Temple's bound for H₆⁵⁺ as an uneven chain

Nuclei 1–6, each of charge 1, are fixed on the z axis at 0, 1.2, 2, 3.2, 4 and 5.2. An electron in ℝ³, at distances r₁, …, r₆ from them, has H = −½Δ − 1/r₁ − … − 1/r₆ in atomic units. We enclose its ground energy E from a trial function's mean ⟨H⟩ and variance σ².

Bounds are rounded outwards (lower ones down, upper ones up), and gaps come from the printed numbers. Each basis's ⟨H⟩ and Eckart's numerator are rounded up, and ρ and Eckart's denominator down.

The point group D∞h makes the sites within {1,6}, {2,5} and {3,4} equivalent. The distances, which the sums use unrounded, are
site | to 1 | to 2 | to 3 | to 4 | to 5 | to 6 | others' charge/distance, summed | ⟨H⟩ in its 1s orbital
1 | 0 | 1.2 | 2 | 3.2 | 4 | 5.2 | 2.09 | −2.39
2 | 1.2 | 0 | 0.8 | 2 | 2.8 | 4 | 3.19 | −3.04
3 | 2 | 0.8 | 0 | 1.2 | 2 | 3.2 | 3.40 | −3.22

The ground state has no node, so the group leaves it unchanged, and all trial functions below are invariant too. If ρ is at most the next level of that symmetry, then ⟨(H−E)(H−ρ)⟩ ≥ 0, so E ≥ ⟨H⟩ − σ²/(ρ − ⟨H⟩) once ⟨H⟩ < ρ. Birman–Schwinger with N Sturmian shells on each of the 6 sites and a bounded tail certifies these floors under the first three such levels:
N | lowest | second | third | time
2 | −4.58 | −3.80 | −3.24 | 30 ms
4 | −3.86 | −2.75 | −1.93 | 40 ms
6 | −3.76 | −2.55 | −1.73 | 50 ms
8 | −3.74 | −2.51 | −1.70 | 60 ms
12 | −3.74 | −2.49 | −1.69 | 0.1 s
20 | −3.729 | −2.484 | −1.683 | 0.8 s
So take ρ = −2.49.

As a first trial function u, add up
e^(−1.2rᵢ²) + e^(−8rᵢ²) for i = 1,6;
5e^(−1.2rᵢ²) + 4e^(−8rᵢ²) for i = 2,5;
e^(−0.25rᵢ²) + 10e^(−1.2rᵢ²) + 5e^(−8rᵢ²) for i = 3,4.
With T = −½Δ and V = T − H, normalized u has ⟨T⟩ = 1.22, ⟨V⟩ = 4.94, ‖Tu‖² = 4.3119, 2⟨Tu,Vu⟩ = 17.4082 and ⟨V²⟩ = 27.6475. So ⟨H⟩ is in [−3.72, −3.71] and σ² = ‖Hu‖² − ⟨H⟩² ≈ 4.3119 − 17.4082 + 27.6475 − 13.7944, from unrounded integrals, is at most 0.757, which gives E ≥ −3.72 − 0.757/1.22 ≥ −4.35.

Now give each site Gaussians with exponents 0.06×2.5ʲ, j = 0–31 for s, 1–10 for p, 1–6 for d and 2–4 for f, and keep their combinations of that symmetry; the interval integrals take 23 s. Temple uses the Ritz vector, and Lehmann's bound is Temple's maximized over the basis, which grows in j or in angular momentum, whichever gives the smaller σ². The split is the percentage of σ² within 0.08 of a site, from 0.08 to 0.8, and beyond 0.8 (uncertified).
basis | size | ⟨H⟩ | σ² ≤ | split | Temple | Lehmann | its gap/(−E)
s, j≤3 | 12 | −3.652 | 1.22 | 40/52/8 | −4.71 | −4.54 | 24%
s, j≤6 | 21 | −3.725 | 0.526 | 86/14/<1 | −4.16 | −4.10 | 10%
s, j≤10 | 33 | −3.7265 | 0.108 | 86/13/1 | −3.814 | −3.810 | 2.2%
s, j≤15 | 48 | −3.7265 | 0.0243 | 41/55/4 | −3.747 | −3.746 | 0.52%
sp, j≤15 | 78 | −3.72742 | 0.0124 | 78/20/2 | −3.7375 | −3.7371 | 0.26%
sp, j≤20 | 93 | −3.72742 | 0.00378 | 29/64/7 | −3.7305 | −3.7302 | 0.075%
spd, j≤20 | 111 | −3.727539 | 0.00101 | 97/2/1 | −3.72836 | −3.72834 | 0.021%
spd, j≤25 | 126 | −3.7275394 | 0.000125 | 81/14/5 | −3.727641 | −3.727636 | 0.0026%
spd, j≤31 | 144 | −3.7275394 | 3.23×10⁻⁵ | 26/54/20 | −3.727566 | −3.727563 | 0.00063%
spdf, j≤31 | 153 | −3.7275395 | 2.67×10⁻⁵ | 29/46/25 | −3.727562 | −3.727560 | 0.00055%
In the last row Temple's bound is 2.67×10⁻⁵/1.24 ≈ 2.2×10⁻⁵ under ⟨H⟩, and beats the Sturmian floor −3.729.

Raising the top exponent from 5.5×10⁶ to 5.3×10⁸ divides σ² by 8.1 and lifts Temple's bound by 0.00072, while the unrounded ⟨H⟩ moves by less than 10⁻⁹. A missing cusp costs variance in proportion to (charge × ψ)² at the site. The best ψ has |ψ| = 0.099 at {1,6}, |ψ| = 0.46 at {2,5} and |ψ| = 0.65 at {3,4}, which, counting every site, predicts shares of 1%, 33% and 66% (rounded to total 100%); within 0.08 of the sites, the row spd, j≤20 has 1%, 33% and 66% (rounded to total 100%).

Leaving out some of the 153 functions moves the two unrounded bounds as follows:
left out | ⟨H⟩ rises by | Lehmann falls by
j>10 | 6.1×10⁻⁶ | 0.072
exponents up to 0.15 | 4.8×10⁻⁶ | 1.8×10⁻⁵
p | 5.0×10⁻⁵ | 0.0017
d | 2.7×10⁻⁵ | 0.00068
f | 1.2×10⁻⁷ | 2.2×10⁻⁶
those on {1,6} | 0.00064 | 0.00050
those on {2,5} | 0.0062 | 0.028
those on {3,4} | 0.015 | 0.052

The second level's floor from N = 2, −3.80, is under E itself and can't serve as ρ. With ρ = −2.75 from N = 4, Temple's last gap would be 2.7×10⁻⁵ in place of 2.2×10⁻⁵. Ignoring symmetry, ρ couldn't exceed the first excited level, about −3.232 (uncertified), which would widen the gap at least 2.4-fold. Lehmann's method with two levels under ρ = −1.69 gives E ≥ −3.727552. Its floor for the second level of this symmetry, with the second Ritz value, puts that level in [−2.482481, −2.482450], which is [1.245058, 1.245102] above E. By Eckart's inequality, at most (⟨H⟩ − E)/(ρ − E) ≤ 1.3×10⁻⁵/1.23 ≤ 1.1×10⁻⁵ of the last Ritz vector's squared norm lies outside the true state. Altogether −3.727552 ≤ E ≤ −3.7275395.